Ground-state bootstrap of coupled anharmonic modes

On the whole of ℝ⁴, with ħ = 1, H = ½(p_x² + p_y² + p_z² + p_w²) + V and
  V = −2x² + x⁴ + y² + 0.5y⁴ + 0.25z⁴ + 0.5w² + 0.25w⁴ − 0.5zw² + 0.5xyzw − 0.5yz²w.
Bound the ground energy E₀ on both sides.

Bounds, including derived ones, are rounded outwards (lower ones down, upper ones up). Widths and growth factors come from the printed numbers.

The ground state is invariant under (y, w) → (−y, −w). The partial derivatives of V are
  V_x = 4x³ + 0.5yzw − 4x
  V_y = 0.5xzw + 2y³ − 0.5z²w + 2y
  V_z = 0.5xyw − yzw + z³ − 0.5w²
  V_w = 0.5xyz − 0.5yz² + w³ − zw + w
Stationarity, ⟨[H, O]⟩ = 0, gives
  O = xp_x: ⟨p_x²⟩ = 4⟨x⁴⟩ + 0.5⟨xyzw⟩ − 4⟨x²⟩
  O = yp_y: ⟨p_y²⟩ = 0.5⟨xyzw⟩ + 2⟨y⁴⟩ − 0.5⟨yz²w⟩ + 2⟨y²⟩
  O = zp_z: ⟨p_z²⟩ = 0.5⟨xyzw⟩ − ⟨yz²w⟩ + ⟨z⁴⟩ − 0.5⟨zw²⟩
  O = wp_w: ⟨p_w²⟩ = 0.5⟨xyzw⟩ − 0.5⟨yz²w⟩ + ⟨w⁴⟩ − ⟨zw²⟩ + ⟨w²⟩
  O = p_x: 4⟨x³⟩ + 0.5⟨yzw⟩ − 4⟨x⟩ = 0
  O = p_z: 0.5⟨xyw⟩ − ⟨yzw⟩ + ⟨z³⟩ − 0.5⟨w²⟩ = 0
So E₀ = ⟨ε⟩, with ε = 3x⁴ + 1.5xyzw + 1.5y⁴ − 1.5yz²w + 0.75z⁴ + 0.75w⁴ − 1.25zw² − 4x² + 2y² + w².

Every state has ⟨O†O⟩ ≥ 0, and the ground state also has ⟨O†[H, O]⟩ ≥ 0, as O cannot lower its energy. For O = ∂_x + W, with a polynomial W, these are ⟨P⟩ ≥ 0 and ⟨N⟩ ≥ 0, where
  P = xV_x + W² − W_x, N = ½V_xx − 2WV_x + 0.5|∇W|², and likewise in the other variables.

From below:
  O = ∂_x − 0.1 + 0.4x + 0.2xz + 0.2y² + 0.3yw: P₁ = 4x⁴ + 0.04x²z² + 0.08xy²z + 0.62xyzw + 0.04y⁴ + 0.12y³w + 0.09y²w² + 0.16x²z + 0.16xy² + 0.24xyw − 3.84x² − 0.04xz − 0.04y² − 0.06yw − 0.08x − 0.2z − 0.39
  O = ∂_y + 1.4y − 0.1w − 0.1xy + 0.1xw + 0.1yz − 0.2zw: P₂ = 0.01x²y² − 0.02x²yw + 0.01x²w² − 0.02xy²z + 0.56xyzw − 0.04xzw² + 2y⁴ + 0.01y²z² − 0.54yz²w + 0.04z²w² − 0.28xy² + 0.3xyw − 0.02xw² + 0.28y²z − 0.58yzw + 0.04zw² + 3.96y² − 0.28yw + 0.01w² + 0.1x − 0.1z − 1.4
  O = ∂_z + 0.2 + 0.6z − 0.1x² − 0.2y² + 0.2z² − 0.4w²: P₃ = 0.01x⁴ + 0.04x²y² − 0.04x²z² + 0.08x²w² + 0.5xyzw + 0.04y⁴ − 0.08y²z² + 0.16y²w² − yz²w + 1.04z⁴ − 0.16z²w² + 0.16w⁴ − 0.12x²z − 0.24y²z + 0.24z³ − 0.98zw² − 0.04x² − 0.08y² + 0.44z² − 0.16w² − 0.16z − 0.56
  O = ∂_w − 0.2y + 0.9w − 0.2xy − 0.2zw: P₄ = 0.04x²y² + 0.58xyzw − 0.5yz²w + 0.04z²w² + w⁴ + 0.08xy² − 0.36xyw + 0.08yzw − 1.36zw² + 0.04y² − 0.36yw + 1.81w² + 0.2z − 0.9
  ε − 0.5P₁ − 0.5P₂ − 0.5P₃ − 0.5P₄ = 0.995x⁴ − 0.045x²y² + 0.01x²yw − 0.045x²w² − 0.03xy²z + 0.37xyzw + 0.02xzw² + 0.46y⁴ − 0.06y³w + 0.035y²z² − 0.125y²w² − 0.48yz²w + 0.23z⁴ + 0.04z²w² + 0.17w⁴ − 0.02x²z + 0.02xy² − 0.09xyw + 0.01xw² − 0.02y²z + 0.25yzw − 0.12z³ − 0.1zw² − 2.06x² + 0.02xz + 0.06y² + 0.35yw − 0.22z² + 0.17w² − 0.01x + 0.13z + 1.625
This is 0.36 plus a sum of squares, whose exact Gram blocks have sizes 8 and 5.
Hence E₀ ≥ 0.36.

From above:
  O = ∂_x + 3.9x − 0.2z: N₅ = −31.2x⁴ + 1.6x³z − 3.9xyzw + 0.2yz²w + 37.2x² − 1.6xz + 5.625
  O = ∂_y + 3.8y + 0.4w: N₆ = −3.8xyzw − 0.4xzw² − 15.2y⁴ − 1.6y³w + 3.8yz²w + 0.4z²w² − 12.2y² − 1.6yw + 8.3
  O = ∂_z − 0.2x + 3.4z: N₇ = 0.2x²yw − 3.8xyzw + 0.4xz³ + 6.8yz²w − 6.8z⁴ − 0.2xw² + 3.4zw² − 0.5yw + 1.5z² + 5.8
  O = ∂_w + 0.4y + 3.3w: N₈ = −0.4xy²z − 3.3xyzw + 0.4y²z² + 3.3yz²w − 0.8yw³ − 6.6w⁴ + 0.8yzw + 6.6zw² − 0.8yw − 5.1w² − 0.5z + 6.025
  −ε − 0.1N₅ − 0.13N₆ − 0.13N₇ − 0.15N₈ − 0.02V_x + 0.24V_z = 0.12x⁴ − 0.16x³z − 0.026x²yw + 0.06xy²z + 0.373xyzw − 0.052xz³ + 0.052xzw² + 0.476y⁴ + 0.208y³w − 0.06y²z² − 0.393yz²w + 0.12yw³ + 0.134z⁴ − 0.052z²w² + 0.24w⁴ − 0.08x³ + 0.12xyw + 0.026xw² − 0.37yzw + 0.24z³ − 0.182zw² + 0.28x² + 0.16xz − 0.414y² + 0.393yw − 0.195z² − 0.355w² + 0.08x + 0.075z − 3.29925
This is −5 plus a sum of squares, whose exact Gram matrix has size 9.
Hence E₀ ≤ 5.

Give weight 1 to x, y, z and w and weight 2 to each momentum. Both conditions, for all O up to a total weight, and stationarity, for products of two such O, form a semidefinite program in the moments. Its least and greatest ⟨H⟩ bound E₀, and its duals are checked exactly. The width between the bounds is relative to the zero-point energy, E₀ − min V ≈ 2.72.

constraints | free moments | lower | upper | width | seconds
⟨V⟩ with position moments only | 37 | −1.0001 | none | — | 0.04
weight 2, without ⟨O†[H, O]⟩ ≥ 0 | 33 | 0.49 | none | — | 0.05
weight 2 (19 operators) | 53 | 0.49 | 3.76 | 1.2 | 0.1
weight 3 (55 operators) | 205 | 1.683 | 2.00 | 0.12 | 4

Trial states give E₀ ≤ 1.737 (Hartree product) and E₀ ≤ 1.724 (20 oscillator states a variable).

With constraints left out at weight 3, each bound's distance from the opposite end of the best interval, [1.683, 1.724], grows by the factor in brackets:

restriction | lower | upper
⟨O†O⟩ only without momenta | −0.46 (×53) | 2.59 (×2.9)
⟨O†[H, O]⟩ ≥ 0 only to weight 2, stationarity kept | 0.49 (×30) | 3.76 (×6.6)

The same constraints bound other means. The further columns are uncertified.

mean of | certified at weight 3 | a loose optimum at weight 2, without ⟨O†[H, O]⟩ ≥ 0 | Hartree product state
x | [−0.6, 0.6] | −0.00020 | 0 within 10⁻⁴
z | [0.131, 0.210] | 0.13 | 0.15
x² | [0.44, 0.79] | 1.11 | 0.58
y² | [0.264, 0.284] | 0.37 | 0.27
z² | [0.461, 0.538] | 0.78 | 0.47
w² | [0.367, 0.414] | 0.55 | 0.37
x²y² | [0.11, 0.25] | 0.42 | 0.15
z²w² | [0.18, 0.34] | 0.63 | 0.17
yw | [0.008, 0.041] | 0.061 | 0 within 10⁻⁴

The covariance of x² and y² is in [−0.12, 0.14], which leaves its sign open. O = 0.16y + w − 0.04xy − 0.03xw + 0.06yz has zero mean, ⟨O[H, O]⟩ ≤ 0.537 and ⟨O²⟩ ≥ 0.3665, so E₁ − E₀ ≤ 1.466 (diagonalization gives 0.789). The variance of z is at least 0.416, so the dipole sum rule makes its polarizability at least 4 × 0.416² ≥ 0.692.